CH₃⁸⁺ as an irregular planar cluster: a two-sided bound from Temple's inequality, with the next level bounded by Sturmians

An electron moves around these fixed nuclei, with positions (x, y, z) in bohr:
  1: charge 6 at (0, 0, 0)
  2: charge 1 at (0.26, 0.1, 0)
  3: charge 1 at (0.05, 0.29, 0)
  4: charge 1 at (−0.23, 0.13, 0)
E is the ground-state energy. In atomic units, without the constant repulsion between the nuclei, H = −∇²/2 + V, where V is the sum over the nuclei of −(charge)/(distance from the nucleus). Write Δ for ∇².
A variational calculation with many Gaussians gives E ≈ −28.132 (computed). It guides the search, but the proof does not rely on it. The task is to bound E from both sides, without a basis set. Proved bounds are rounded outwards at each step, and the window comes from the printed bounds.

Let E₁ be the next level among states that are even in z, as the lowest one is. On these states (H − E)(H − E₁) ≥ 0, as no level lies between. For a trial state with mean ⟨H⟩ < E₁ and variance σ² = ⟨H²⟩ − ⟨H⟩², that gives
  ⟨H⟩ − σ²/(E₁ − ⟨H⟩) ≤ E ≤ ⟨H⟩ (Temple's inequality).
E₁ may be replaced by a proved lower bound that is still above ⟨H⟩, but not by a variational estimate, which is too high. So first bound E₁ from below.

Let T = (k² − ∇²)/2. By the Birman–Schwinger principle, H has as many levels below −k²/2 as −kT⁻¹V has eigenvalues above k. For one nucleus of charge Z, that operator's eigenvalues are Z/n, and its eigenfunctions are the Sturmians of shell n, which are hydrogen-like orbitals that all have the exponent k. Keep the shells n ≤ N on each nucleus, and raise its other eigenvalues to Z/(N + 1). In the inner product ⟨f|T|g⟩, that gives
  −kT⁻¹V ≤ C + F,
where the number C is the sum of Z/(N + 1) over the nuclei, and F is the sum of Z(1/n − 1/(N + 1)) times the projection on each shell that is kept. F has finite rank, so its eigenvalues are those of a small matrix of the Sturmians' overlaps. These are polynomials times exponentials, such as (1 + kR) exp(−kR) for two 1s Sturmians a distance R apart. If C plus F's second largest eigenvalue on these states is at most k, then E₁ ≥ −k²/2. Here are the smallest such k, rounded up, as shells are added:
  N | size of the matrix | C | k | F's two largest eigenvalues | −k²/2, rounded down
  1 | 4 | 4.500 | 4.9 | 3.620, 0.396 | −12.1
  2 | 16 | 3.000 | 4.6 | 5.101, 1.595 | −10.6
One more step, not shown, raises the bound by less than 5% of its distance from the computed E, so it is not kept. At k = 4.6, the condition was verified in interval arithmetic, which proves E₁ ≥ −10.6.

Terms that are alike share a coefficient, and are written as sums:
  Σ is over all the nuclei
  Σ_A is over nucleus 1
  Σ_B is over nucleus 2
  Σ_C is over nucleus 3
  Σ_D is over nucleus 4
  Σ_K is over the pair (1, 4), 0.26 apart
  Σ_L is over the pair (1, 2), 0.28 apart
  Σ_M is over the pair (1, 3), 0.29 apart
  Σ_N is over the pair (2, 3), 0.28 apart
  Σ_O is over the pair (3, 4), 0.32 apart
Inside a sum, a is the electron's distance from the first nucleus and b from the second. So |∇a| = 1 and Δa = 2/a, and c = ∇a·∇b is the cosine of the angle between the directions to the two nuclei. Also r² = x² + y² + z².

Now take ψ = P, with P a combination of Slater-like functions, so that Hψ = VP − ΔP/2. The variance is the mean square of Hψ/ψ − ⟨H⟩, the deviation of the local energy. The tables of regions show where that is large, but do not steer the search. Each round scans a fixed list of functions, with exponents and constants sized from the variational calculation, skipping any that are nearly combinations of those in use. Of the candidates that do not raise ⟨H⟩ too far, it keeps the one that gives the least σ². The others shown are sampled afterwards, favouring a low σ² or ⟨H⟩ but leaving out near-ties with the one kept. These rounds are only computed, and the last state is then treated rigorously.

Using the computed E, draw an exponent at random near 0.9√(−2E), and round it. Start with equal orbitals on all the nuclei, P = Σ(exp(−7.2a)).
Then ⟨H⟩ ≈ −22.7 and σ² ≈ 620. Temple's correction is about 620/12 ≈ 52.

Round 1. The variance comes from these regions:
  region | probability | share of σ² | mean deviation there
  within 0.1 of nucleus 1 | 5% | 8% | −29
  within 0.1 of nucleus 2 | 4% | 27% | 42
  within 0.1 of nucleus 3 | 4% | 26% | 38
  within 0.1 of nucleus 4 | 4% | 27% | 42
  in between | 70% | 11% | −4
  over 0.3 from every nucleus | 13% | 1% | −5
Some of the candidates have these Laplacians:
  f = Σ_A(a exp(−20a)), Δf = Σ_A((2/a − 80 + 400a) exp(−20a)).
  f = Σ_N((a² − b²) exp(−10a)), Δf = Σ_N((−60a + 20b²/a + 100a² − 100b² + 40bc) exp(−10a)).
  f = Σ_L(b² exp(−7.2a)), Δf = Σ_L((6 − 14.4b²/a + 51.84b² − 28.8bc) exp(−7.2a)).
  f = Σ_M(exp(−5.76a − 1.44b)), Δf = Σ_M((−11.52/a − 2.88/b + 2.0736(17 + 8c)) exp(−5.76a − 1.44b)).
  f = Σ_B(exp(−10a)), Δf = Σ_B((100 − 20/a) exp(−10a)).
With the coefficients that minimize σ² for each of the 90 candidates, the results include:
  function | its coefficient | ⟨H⟩ | σ²
  Σ_A(a exp(−20a)) | no gain (meaning under about 1%)
  Σ_N((a² − b²) exp(−10a)) | 6.7 | −23.09 | 501
  Σ_L(b² exp(−7.2a)) | 80 | −21.86 | 171
  Σ_M(exp(−5.76a − 1.44b)) | 55 | −27.87 | 17.5
  Σ_B(exp(−10a)) | −0.60 | −23.32 | 504
Keep Σ_M(exp(−5.76a − 1.44b)). Rounded, P = Σ(exp(−7.2a)) + 50 Σ_M(exp(−5.76a − 1.44b)).
Then ⟨H⟩ ≈ −27.9 and σ² ≈ 18. Temple's correction is about 18/17 ≈ 1.1.

Round 2. The variance comes from these regions:
  region | probability | share of σ² | mean deviation there
  within 0.1 of nucleus 1 | 12% | 20% | −2
  within 0.1 of nucleus 2 | 1% | 1% | −3.4
  within 0.1 of nucleus 3 | 2% | 31% | 13
  within 0.1 of nucleus 4 | 2% | 2% | −4.4
  in between | 71% | 45% | 0.1
  over 0.3 from every nucleus | 12% | 1% | −0.7
Some of the candidates have these Laplacians:
  f = Σ_O((b² − a²) exp(−10b)), Δf = Σ_O((20a²/b − 60b − 100a² + 40ac + 100b²) exp(−10b)).
  f = Σ_M(exp(−3.6a − 3.6b)/(a + b)), Δf = Σ_M((−7.2/(a(a + b)) − 7.2/(b(a + b)) + 25.92(1 + c)/(a + b) − 2/(a(a + b)²) − 2/(b(a + b)²) + 14.4(1 + c)/(a + b)² + 4(1 + c)/(a + b)³) exp(−3.6a − 3.6b)).
  f = Σ_M(b exp(−7.2a)), Δf = Σ_M((2/b − 14.4b/a + 51.84b − 14.4c) exp(−7.2a)).
  f = Σ_K((b² − a²) exp(−10b)), Δf = Σ_K((20a²/b − 60b − 100a² + 40ac + 100b²) exp(−10b)).
With the coefficients that minimize σ² for each of the 89 candidates, the results include:
  function | its coefficient | ⟨H⟩ | σ²
  Σ_O((b² − a²) exp(−10b)) | −9.3 | −27.90 | 16.9
  Σ_M(exp(−3.6a − 3.6b)/(a + b)) | −1.8 | −28.03 | 6.45
  Σ_M(b exp(−7.2a)) | 27 | −28.08 | 3.43
  Σ_K((b² − a²) exp(−10b)) | −9.1 | −27.88 | 17.2
Keep Σ_M(b exp(−7.2a)). Rounded, P = Σ(exp(−7.2a)) + 40 Σ_M(exp(−5.76a − 1.44b)) + 27 Σ_M(b exp(−7.2a)).
Then ⟨H⟩ ≈ −28.08 and σ² ≈ 3.5. Temple's correction is about 3.5/17 ≈ 0.21.

Round 3. The variance comes from these regions:
  region | probability | share of σ² | mean deviation there
  within 0.1 of nucleus 1 | 13% | 3% | −0.5
  within 0.1 of nucleus 2 | 1% | 8% | −4.1
  within 0.1 of nucleus 3 | 1% | 32% | 6
  within 0.1 of nucleus 4 | 1% | 11% | −5
  in between | 69% | 32% | −0.2
  over 0.3 from every nucleus | 15% | 14% | 1.7
Some of the candidates have these Laplacians:
  f = Σ_M((b² − a²) exp(−20b)), Δf = Σ_M((40a²/b − 120b − 400a² + 80ac + 400b²) exp(−20b)).
  f = Σ_A(exp(−10a)), Δf = Σ_A((100 − 20/a) exp(−10a)).
  f = Σ_M(exp(−5a − 5b)), Δf = Σ_M((−10/a − 10/b + 50 + 50c) exp(−5a − 5b)).
  f = r² exp(−7.2√(0.05 + r²)), Δf = (6 + 51.84r⁴/(0.05 + r²) + 7.2r⁴/((0.05 + r²)√(0.05 + r²)) − 50.4r²/√(0.05 + r²)) exp(−7.2√(0.05 + r²)).
  f = Σ_M(exp(−3.6a − 3.6b)), Δf = Σ_M((−7.2/a − 7.2/b + 25.92(1 + c)) exp(−3.6a − 3.6b)).
  f = Σ_D(exp(−20a)), Δf = Σ_D((400 − 40/a) exp(−20a)).
With the coefficients that minimize σ² for each of the 88 candidates, the results include:
  function | its coefficient | ⟨H⟩ | σ²
  Σ_M((b² − a²) exp(−20b)) | 4.8 | −28.084 | 2.62
  Σ_A(exp(−10a)) | no gain
  Σ_M(exp(−5a − 5b)) | −8.1 | −28.101 | 1.34
  r² exp(−7.2√(0.05 + r²)) | −29 | −28.103 | 2.96
  Σ_M(exp(−3.6a − 3.6b)) | −5.6 | −28.114 | 1.68
  Σ_D(exp(−20a)) | 0.25 | −28.082 | 3.30
Keep Σ_M(exp(−5a − 5b)). Rounded, P = Σ(exp(−7.2a)) + 37 Σ_M(exp(−5.76a − 1.44b)) + 12 Σ_M(b exp(−7.2a)) − 8 Σ_M(exp(−5a − 5b)).
Then ⟨H⟩ ≈ −28.101 and σ² ≈ 1.3. Temple's correction is about 1.3/18 ≈ 0.072.

Round 4. The variance comes from these regions:
  region | probability | share of σ² | mean deviation there
  within 0.1 of nucleus 1 | 13% | 10% | −0.7
  within 0.1 of nucleus 2 | 1% | 8% | −1.8
  within 0.1 of nucleus 3 | 1% | 2% | 0.2
  within 0.1 of nucleus 4 | 2% | 12% | −2.5
  in between | 69% | 47% | −0.1
  over 0.3 from every nucleus | 14% | 21% | 1.4
Some of the candidates have these Laplacians:
  f = r² exp(−7.2√(0.1 + r²)), Δf = (6 + 51.84r⁴/(0.1 + r²) + 7.2r⁴/((0.1 + r²)√(0.1 + r²)) − 50.4r²/√(0.1 + r²)) exp(−7.2√(0.1 + r²)).
  f = Σ_O(exp(−5a − 5b)), Δf = Σ_O((−10/a − 10/b + 50 + 50c) exp(−5a − 5b)).
  f = Σ_K((a + b)² exp(−3.6a − 3.6b)), Δf = Σ_K((4(a + b)/a − 7.2(a + b)²/a + 4(a + b)/b − 7.2(a + b)²/b + 4(1 + c) − 28.8(1 + c)(a + b) + 25.92(1 + c)(a + b)²) exp(−3.6a − 3.6b)).
  f = Σ_O(b² exp(−7.2a)), Δf = Σ_O((6 − 14.4b²/a + 51.84b² − 28.8bc) exp(−7.2a)).
With the coefficients that minimize σ² for each of the 87 candidates, the results include:
  function | its coefficient | ⟨H⟩ | σ²
  r² exp(−7.2√(0.1 + r²)) | −32 | −28.123 | 0.815
  Σ_O(exp(−5a − 5b)) | 0.61 | −28.101 | 1.32
  Σ_D(exp(−20a)) | no gain
  Σ_K((a + b)² exp(−3.6a − 3.6b)) | −4.3 | −28.122 | 0.774
  Σ_O(b² exp(−7.2a)) | −2.5 | −28.108 | 1.20
Keep Σ_K((a + b)² exp(−3.6a − 3.6b)). Rounded, P = Σ(exp(−7.2a)) + 37 Σ_M(exp(−5.76a − 1.44b)) + 13 Σ_M(b exp(−7.2a)) − 8 Σ_M(exp(−5a − 5b)) − 4 Σ_K((a + b)² exp(−3.6a − 3.6b)).
Then ⟨H⟩ ≈ −28.122 and σ² ≈ 0.78. Temple's correction is about 0.78/18 ≈ 0.043.

Round 5. The variance comes from these regions:
  region | probability | share of σ² | mean deviation there
  within 0.1 of nucleus 1 | 13% | 7% | 0.2
  within 0.1 of nucleus 2 | 1% | 15% | −1.8
  within 0.1 of nucleus 3 | 1% | 4% | within ±0.05
  within 0.1 of nucleus 4 | 2% | 13% | −1.6
  in between | 70% | 52% | −0.1
  over 0.3 from every nucleus | 13% | 9% | 0.4
Some of the candidates have these Laplacians:
  f = Σ_B(a² exp(−7.2a)), Δf = Σ_B((6 − 43.2a + 51.84a²) exp(−7.2a)).
  f = Σ_C(exp(−7.2a)/(0.2 + a)), Δf = Σ_C((−14.4/(a(0.2 + a)) + 51.84/(0.2 + a) − 2/(a(0.2 + a)²) + 14.4/(0.2 + a)² + 2/(0.2 + a)³) exp(−7.2a)).
  f = Σ_K(ab exp(−10a − 10b)), Δf = Σ_K((2a/b + 2b/a − 20a(2 + c) − 20b(2 + c) + 2c + 200ab(1 + c)) exp(−10a − 10b)).
  f = x² exp(−7.2√(0.1 + r²))/(0.1 + r²), Δf = (2/(0.1 + r²) − 50.4x²/((0.1 + r²)√(0.1 + r²)) − 14x²/(0.1 + r²)² + 51.84r²x²/(0.1 + r²)² + 36r²x²/((0.1 + r²)²√(0.1 + r²)) + 8r²x²/(0.1 + r²)³) exp(−7.2√(0.1 + r²)).
  f = Σ_C(exp(−10a)), Δf = Σ_C((100 − 20/a) exp(−10a)).
With the coefficients that minimize σ² for each of the 86 candidates, the results include:
  function | its coefficient | ⟨H⟩ | σ²
  Σ_B(a² exp(−7.2a)) | −5.9 | −28.125 | 0.714
  Σ_C(exp(−7.2a)/(0.2 + a)) | no gain
  Σ_K(ab exp(−10a − 10b)) | 81 | −28.123 | 0.672
  x² exp(−7.2√(0.1 + r²))/(0.1 + r²) | 9.0 | −28.124 | 0.575
  Σ_C(exp(−10a)) | no gain
Keep x² exp(−7.2√(0.1 + r²))/(0.1 + r²). Rounded, P = Σ(exp(−7.2a)) + 40 Σ_M(exp(−5.76a − 1.44b)) + 14 Σ_M(b exp(−7.2a)) − 8 Σ_M(exp(−5a − 5b)) − 6 Σ_K((a + b)² exp(−3.6a − 3.6b)) + 9x² exp(−7.2√(0.1 + r²))/(0.1 + r²).
Then ⟨H⟩ ≈ −28.124 and σ² ≈ 0.58. Temple's correction is about 0.58/18 ≈ 0.032.
In one more round, the best candidate cuts σ² by less than 13%, so stop here.

For the last state kept, integration with interval arithmetic on boxes, with separate bounds at the nuclei and far away, gives −28.1276 ≤ ⟨H⟩ ≤ −28.1208 and σ² ≤ 0.590. Temple's correction is at most 0.590/17.5 ≤ 0.0338, which proves −28.1614 ≤ E ≤ −28.1208, a window of 0.041.